Sum-rule bounds on the π polarizability of NH₂CHCHBH₂

C₂H₆BN is the planar all-trans zigzag NH₂–CH–CH–BH₂, numbered 1 to 4 in that order. Its chain bonds lie in the yz plane at ±30° to +y, with the even atoms towards +z, and all its angles are 120°. It has N1–C2 = 1.36, C2–C3 = 1.38, C3–B4 = 1.51, N–H = 1.01, C–H = 1.09 and B–H = 1.19 Å. Ĥ is the Coulomb Hamiltonian of 4 π electrons (26 more are frozen) in 4 orbitals: π₁² π₂² of Hartree–Fock (RHF) in cc-pVDZ, and the 2 virtual π combinations closest to the STO-3G space. Its rounded integrals define a finite-basis problem, not the continuum one. Energies are in Eh, with totals counted from E(RHF) = −158.346 Eh. The Fock levels are π₁ −0.514 (65% on N1), π₂ −0.314 (52% on C3), π₃ 0.202 (49% on B4) and π₄ 0.393. Percentages are uncertified weights of orbitals on atoms and, below, of vectors in excitations i → a of the RHF determinant (only the largest are listed).

ψ is the lowest of 20 ¹A′ states (in Cs). An excited state n, at ω above it, has strength s = |⟨n|Y|ψ⟩|², where Y sums the electrons' coordinates. Bound α_yy = 2Σs/ω, and likewise α_zz, in atomic units, from the sums m_k = Σsωᵏ, which are expectation values in ψ, and a sharp floor under ω. Bounds are rounded outwards. Widths are taken from the printed bounds; other table entries, intermediate steps and diagnostics use unrounded values.

Y takes ψ into 19 excited ¹A′ states, as 92% π₂ → π₃. The lowest (90% π₂ → π₃) has ω ≥ Δ = 0.281. Both ψ and Δ come from an untimed diagonalization, and are then verified. The sums are m₀ = 4.71119, m₁ = 1.37032, m₂ = 0.417621 and m₃ = 0.142771. Putting every ω at Δ gives Unsöld's α_yy ≤ 2m₀/Δ = 9.4224/0.281 ≈ 33.6. The mean is a₁ = m₁/m₀ = 0.29086, so by convexity α_yy ≥ 9.4224/0.29086 ≈ 32.39. With the variance b₁² = m₂/m₀ − a₁² ≈ 0.004042, the worst case is a 2×2 matrix with elements a₁, b₁ and a* that has one level at Δ. That needs a* = 0.281 + 0.004042/(0.29086 − 0.281) ≈ 0.691, so α_yy ≤ 9.4224/(0.29086 − 0.004042/0.6908) ≈ 33.1. From m₃ the true element is a₂ ≈ 0.8276, and 9.4224/(0.29086 − 0.004042/0.8276) > 32.947 is a lower bound again. In general the sums through m_2k fix k Lanczos steps, and α_yy = 2m₀/(a₁ − b₁²/(a₂ − b₂²/…)). As the derivatives of 1/ω alternate in sign, this is too low when cut off after a_k (Gauss), and too high when closed by the a* that puts a pole at Δ (Radau):
k | a_k | b_k | a* | α_yy ≥ | ≤ | width/middle
1 | 0.2909 | 0.06358 | 0.6908 | 32.39 | 33.06 | 2.0%
2 | 0.8276 | 0.2480 | 0.7306 | 32.947 | 33.012 | 0.20%
3 | 1.002 | 0.3801 | 0.8140 | 32.992 | 33.004 | 0.036%
4 | 1.151 | 0.3736 | 0.6953 | 32.9999 | 33.0018 | 0.0058%

The 4 steps take 0.4 ms. At k = 2, Gauss puts the rounded strengths 4.648 at 0.283 and 0.063 at 0.835, and Radau 4.568 at 0.281, 0.123 at 0.533 and 0.021 at 1.035. The uncertified spectrum's main lines are 4.57 at 0.281 (90% π₂ → π₃) and 0.0594 at 0.461 (85% π₁ → π₃). Radau's pole at Δ gives 98% of its bound, and the real level 99% of α_yy. The upper side has 16% of the unrounded slack. The oscillator strengths sum to 2m₁ = 2.74, against 4 active electrons.

Z takes ψ into 19 excited ¹A′ states, as 46% π₂ → π₄, 28% π₁ → π₄ and 23% π₁ → π₃. The lowest (90% π₂ → π₃) has ω ≥ Δ = 0.281. Here m₀ = 0.8993, so α_zz ≤ 1.799/0.281 ≈ 6.41, and then:
k | a_k | b_k | a* | α_zz ≥ | ≤ | width/middle
1 | 0.5196 | 0.1081 | 0.3300 | 3.46 | 3.72 | 7.2%
2 | 0.7194 | 0.2920 | 0.4999 | 3.573 | 3.610 | 1.0%
3 | 1.021 | 0.3645 | 0.5361 | 3.5884 | 3.5943 | 0.16%

By each table's last row, the difference α_yy − α_zz lies in [29.4056, 29.4134], and its sign is settled at k = 1. At a frequency ν < 0.281, 2/ω becomes 1/(ω − ν) + 1/(ω + ν). At k = 4, the ν² coefficient of α_yy lies in [412.38, 412.67], and α_yy(ν) in:
ν | k = 1 | k = 2 | k = 4
0.084 | [35.34, 36.28] | [36.10, 36.22] | [36.1933, 36.1978]
0.17 | [49.2, 52.0] | [51.38, 51.84] | [51.737, 51.775]
0.25 | [123, 158] | [147.8, 156.6] | [154.5, 156.1]

Changing C3–B4 from 1.51 Å, with new orbitals:
C3–B4 | Δ | m₀ | a₁ | b₁ | α_yy at k = 1 | at k = 4
1.30 Å | 0.283 | 4.872 | 0.2940 | 0.0655 | [33.14, 33.89] | [33.7940, 33.7962]
1.70 Å | 0.281 | 4.345 | 0.3010 | 0.0720 | [28.87, 29.83] | [29.7056, 29.7088]
1.80 Å | 0.282 | 4.111 | 0.3096 | 0.0758 | [26.5, 27.6] | [27.4676, 27.4708]

So α_yy falls at each step from 1.30 Å to 1.80 Å.